Ground-state bootstrap of an anharmonic well in a magnetic field

A spinless particle of unit mass and charge moves in ℝ³, with ħ = 1, in a uniform field B = 0.5 along z. H = ½(p − A)² + V, with A = ½B(−y, x, 0) and
  V = (x² − 1)² + 0.25y² + 0.5x²y² + 0.5(z − x²)².
Bound the ground energy E₀ on both sides.

Bounds, including those on trial energies, are rounded outwards (lower ones down, upper ones up). Widths and growth factors come from the printed numbers, and keep two significant digits.

Expanded,
  H = 0.5p_x² + 0.5p_y² + 0.5p_z² − 0.25xp_y + 0.25yp_x + 1.5x⁴ + 0.5x²y² − x²z − 1.96875x² + 0.28125y² + 0.5z² + 1.
Means are averaged over the symmetries (x, y) → (−x, −y); y → −y with complex conjugation. The equations of motion are
  i[H, x] = p_x + 0.25y
  i[H, y] = p_y − 0.25x
  i[H, z] = p_z
  i[H, p_x] = 0.25p_y − 6x³ − xy² + 2xz + 3.9375x
  i[H, p_y] = −0.25p_x − x²y − 0.5625y
  i[H, p_z] = x² − z
and stationarity gives
  O = xy: ⟨xp_y⟩ + ⟨yp_x⟩ − 0.25⟨x²⟩ + 0.25⟨y²⟩ = 0
  O = xp_x: (16⟨p_x²⟩ + 4⟨xp_y⟩ + 4⟨yp_x⟩ − 96⟨x⁴⟩ − 16⟨x²y²⟩ + 32⟨x²z⟩ + 63⟨x²⟩)/16 = 0
  O = yp_y: (16⟨p_y²⟩ − 4⟨xp_y⟩ − 4⟨yp_x⟩ − 16⟨x²y²⟩ − 9⟨y²⟩)/16 = 0
  O = zp_z: ⟨p_z²⟩ + ⟨x²z⟩ − ⟨z²⟩ = 0
No operator lowers the ground energy, so ⟨O†[H, O]⟩ ≥ 0:
  O = x − iy: −⟨xp_y⟩ + ⟨yp_x⟩ + 0.25⟨x²⟩ + 0.25⟨y²⟩ + 1 ≥ 0
  O = p_x + ip_y: (−4⟨p_x²⟩ − 4⟨p_y²⟩ + 96⟨x³p_y⟩ − 16⟨x²yp_x⟩ + 16⟨xy²p_y⟩ − 32⟨xzp_y⟩ − 63⟨xp_y⟩ − 9⟨yp_x⟩ + 152⟨x²⟩ + 8⟨y²⟩ − 16⟨z⟩ − 27)/16 ≥ 0
  O = p_x − ip_y: (4⟨p_x²⟩ + 4⟨p_y²⟩ − 96⟨x³p_y⟩ + 16⟨x²yp_x⟩ − 16⟨xy²p_y⟩ + 32⟨xzp_y⟩ + 63⟨xp_y⟩ + 9⟨yp_x⟩ + 152⟨x²⟩ + 8⟨y²⟩ − 16⟨z⟩ − 27)/16 ≥ 0
  O = p_x − ix: (−32⟨p_x²⟩ + 8⟨xp_y⟩ − 8⟨yp_x⟩ − 192⟨x⁴⟩ − 32⟨x²y²⟩ + 64⟨x²z⟩ + 414⟨x²⟩ + 16⟨y²⟩ − 32⟨z⟩ − 47)/32 ≥ 0
  O = p_z − iz: −⟨p_z²⟩ + ⟨x²z⟩ − ⟨z²⟩ + 1 ≥ 0
Products of x and p are Weyl-ordered.

The lowest Landau level and V ≥ 0 give E₀ ≥ 0.25. With mixed moments, H equals 0.9 + 0.5x²y² + Σ v†Gv, where the positive pivots of G's Gaussian elimination show that it is a sum of squares:
  v = (ip_z, z, x², 1), G = [0.5, 0.49, −0.49, 0; 0.49, 0.5, −0.5, 0; −0.49, −0.5, 1.5, −1.049375; 0, 0, −1.049375, 1.21], pivots ≈ 0.50, 0.020, 1.0, 0.11
    v†Gv = 0.5p_z² + 1.5x⁴ − x²z − 2.09875x² + 0.5z² + 0.72
  v = (p_y, ip_x, iy, x), G = [0.5, −0.2, −0.37, −0.125; −0.2, 0.5, 0.125, 0.25; −0.37, 0.125, 0.28125, 0.082; −0.125, 0.25, 0.082, 0.13], pivots ≈ 0.50, 0.42, 0.0062, 0.0035
    v†Gv = 0.5p_x² + 0.5p_y² − 0.25xp_y + 0.25yp_x + 0.13x² + 0.28125y² − 0.62
So E₀ ≥ 0.9.

By themselves, squares O†O with O above weight 2 add nothing, since their leading terms can't cancel. They count in the rows that impose both ⟨O†O⟩ ≥ 0 and ⟨O†[H, O]⟩ ≥ 0. The weights are 1 for x and y and 2 for z and each momentum. The table has the least and greatest ⟨H⟩ that the constraints allow, for all O up to a weight, from exactly checked semidefinite duals. The width between them is relative to E₀ − min V ≈ 2.02.

constraints | free moments | lower | upper | width | seconds
squares only | 15 | 1.02 | none | — | 0.06
both, weight 2 | 12 | 1.02 | 2.50 | 0.73 | 0.1
both, weight 3 | 34 | 1.993 | 2.231 | 0.12 | 0.3
both, weight 4 | 69 | 2.01685 | 2.0183 | 7.2×10⁻⁴ | 2
both, weight 5 | 146 | 2.0169875 | 2.0169965 | 4.5×10⁻⁶ | 16
both, weight 6 | 245 | 2.01699114 | 2.01699119 | 2.5×10⁻⁸ | 170

A trial state with 24 oscillator states a mode gives E₀ ≤ 2.01699119. With constraints left out at weight 4, each bound's distance from the opposite end of the best interval, [2.01699114, 2.01699119], grows by the factor in brackets:

restriction | lower | upper
momenta appear in no product | 1.976 (×290) | 2.42 (×310)
no product of two momenta | 2.0145 (×18) | 2.034 (×13)
no O above weight 2 mixes variables | 1.956 (×430) | 2.20 (×140)
⟨O†[H, O]⟩ ≥ 0 only to weight 3, stationarity kept | 2.0110 (×42) | 2.23 (×160)
⟨O†O⟩ only to weight 3 | 2.0133 (×26) | 2.031 (×11)

With ⟨H⟩ at most the trial state's energy, the constraints bound other means, beside uncertified values.

mean of | certified at weight 4 | an optimum with squares only
L = xp_y − yp_x | [0.00641, 0.00658] | 0.024
x² + y² | [0.96404, 0.96460] | 1.70
x² − y² | [−0.0611, −0.0600] | 0.40
(x² + y²)² | [1.6902, 1.6929] | not fixed

The trial states (x + iy)ᵐ exp(−(x² + y²)/4v − z²/2) have energies
  m = 0: 0.25/v + 1.5 − 1.6875v + 5v² ≤ 2.235 at v = 0.36
  m = 1: 0.5/v + 1.25 − 3.375v + 15v² ≤ 3.255 at v = 0.3
At B = 0, weight 4 and a trial state put the ground energy in [1.98723, 1.98739], so the diamagnetic shift is in [0.029601, 0.029762]. In other fields, at weight 4:

B | E₀ | ⟨xp_y − yp_x⟩
0.25 | [1.9946, 1.9967] | [0.0033, 0.0040]
0.75 | [2.0531, 2.0542] | [0.0090, 0.0101]
1 | [2.10249, 2.10339] | [0.0112, 0.0126]